A moment hierarchy for spins 5/2 on a polyhedron of 4 triangles, 4 quadrilaterals and 4 hexagons

All 16 sites have spin s = 5/2. H = Σ J Sᵢ·Sⱼ over 26 bonds:
J = 1 on the path 1–2–…–16, 1–10, 1–11, 2–4, 3–13, 5–9, 5–13, 6–8, 7–16, 9–12, 12–15, 14–16
It has 2.8×10¹² states and 8 site symmetries. Enclose its ground-state energy E₀.

Bounds are rounded outwards (lower ones down, upper ones up). Gaps and percentages come from the printed bounds.

Luttinger–Tisza. As a matrix, J + diag(μ) ⪰ 0 for μ = 1.74 on {1,2,7,16}, 2.07 on {3,4,6,8,10,11,14,15} and 3.88 on {5,9,12,13}. Then H + ½Σ μSᵢ² is a sum of squares, and E₀ ≥ −½Σ μ s(s+1) = −½(4×1.74×8.75 + 8×2.07×8.75 + 4×3.88×8.75) ≥ −170.80. With s² instead, unentangled states have ⟨H⟩ ≥ −122.00.

Or split H into solvable pieces and their symmetry images, and add up the minima. S(A) sums the spins on the sites A:
  0.5 S₅·S(4,6,9) ≥ −0.5×(5/2)×(15/2 + 1) = −10.625 [8 images]
  0.5 S(1,10,11)² ≥ 0.5×(1/2)×(3/2) = 0.375; likewise S(2,3,4)², S(6,7,8)² and S(14,15,16)²
  S₁·S₂ ≥ −(5/2)×(5/2 + 1) = −8.75; likewise S₇·S₁₆
Pairs in several pieces get their full J: 2×0.5 = 1 on 3–13, 5–9 (and pairs equivalent by symmetry). Subtract the squares' s(s+1) terms, 6×8.75 = 52.5. So E₀ ≥ −8×10.625 + 4×0.375 − 2×8.75 − 52.5 = −153.5. Luttinger–Tisza's optimum would make 0.5 S₅·S(4,6,9) ≈ −12.7, below its minimum.

Matrix-product states of spin 0 keeping 10, 30, 100 and 300 multiplets (30 s) certify E₀ ≤ −134.97, −137.34, −137.59 and −137.61. From below, minimize ⟨H⟩ over moments that obey ⟨O†O⟩ ≥ 0 for O in a growing span of operators, and two commutator conditions that any ground state meets. Quadratics are Sᵢ·Sⱼ, Sᵢ×Sⱼ and the symmetric traceless tensors SᵢᵃSⱼᵇ (also with i = j). Gaps are relative to the best trial energy, −137.61:
  the identity and the 16 spins, which is Luttinger–Tisza with the best μ (20 moments, <0.1 s): E₀ ≥ −170.49, gap 24%
  + quadratics on the 26 bonds (217 moments, 0.1 s): E₀ ≥ −140.75, gap 2.3%
  + quadratics on 64 pairs within distance 2 (668 moments, 0.8 s): E₀ ≥ −139.94, gap 1.7%
  + quadratics on all 120 pairs (986 moments, 3 s): E₀ ≥ −139.60, gap 1.4%
  + ⟨[H, Sᵢ·Sⱼ×Sₖ]⟩ = 0 (986 moments, 4 s): E₀ ≥ −139.56, gap 1.4%
  + ⟨[O†, [H, O]]⟩ ≥ 0 (986 moments, 10 s): E₀ ≥ −139.13, gap 1.1%
  + Sᵢ(Sⱼ·Sₖ) and Sᵢ·Sⱼ×Sₖ on connected sites (3602 moments, 33 s): E₀ ≥ −138.01, gap 0.29%
So −8.626 ≤ E₀/16 ≤ −8.600. Entanglement gains at least −122 + 137.61 = 15.61, and the enclosure's width, 0.4, is 2.6% of that.

The quadratics gain 30.89 in reaching −139.60. That bound falls to −142.35 (9% of the gain lost) without Sᵢ·Sⱼ, falls to −162.50 (74% of the gain lost) without Sᵢ×Sⱼ and falls to −139.69 (under 1% of the gain lost) without the tensors.

Uncertified mean ⟨Sᵢ·Sⱼ⟩ in the last relaxation (trial state in brackets), for 58 of the 120 pairs:
  distance 1: −7.61 (−7.61) on 2 pairs like 1–2, −2.78 (−2.71) on 8 pairs like 1–10, −5.43 (−5.48) on 4 pairs like 3–4, −6.68 (−6.66) on 8 pairs like 3–13, −6.33 (−6.37) on 4 pairs like 5–9
  distance 2: 2.23 (2.17) on 8 pairs like 1–3, 0.85 (0.77) on 8 pairs like 1–9
  distance 3: −0.83 (−0.74) on 8 pairs like 1–5
  distance 4: 0.78 (0.51) on 8 pairs like 1–6
The pieces' gap of 12% arises as the trial state's unrounded correlations give 0.5 S₅·S(4,6,9) ≈ −9.85 against −10.625, 0.5 S(1,10,11)² ≈ 2.2 against 0.375 and S₁·S₂ ≈ −7.6 against −8.75.

With ⟨H⟩ at most the trial energy, quadratics and commutators certify that in any ground state ⟨Sᵢ·Sⱼ⟩, averaged over the 8 pairs like 1–10, is in [−3.64, −1.99], out of [−8.75, 6.25]. Likewise S(S+1) ≤ 9.4, so the total spin is at most 2.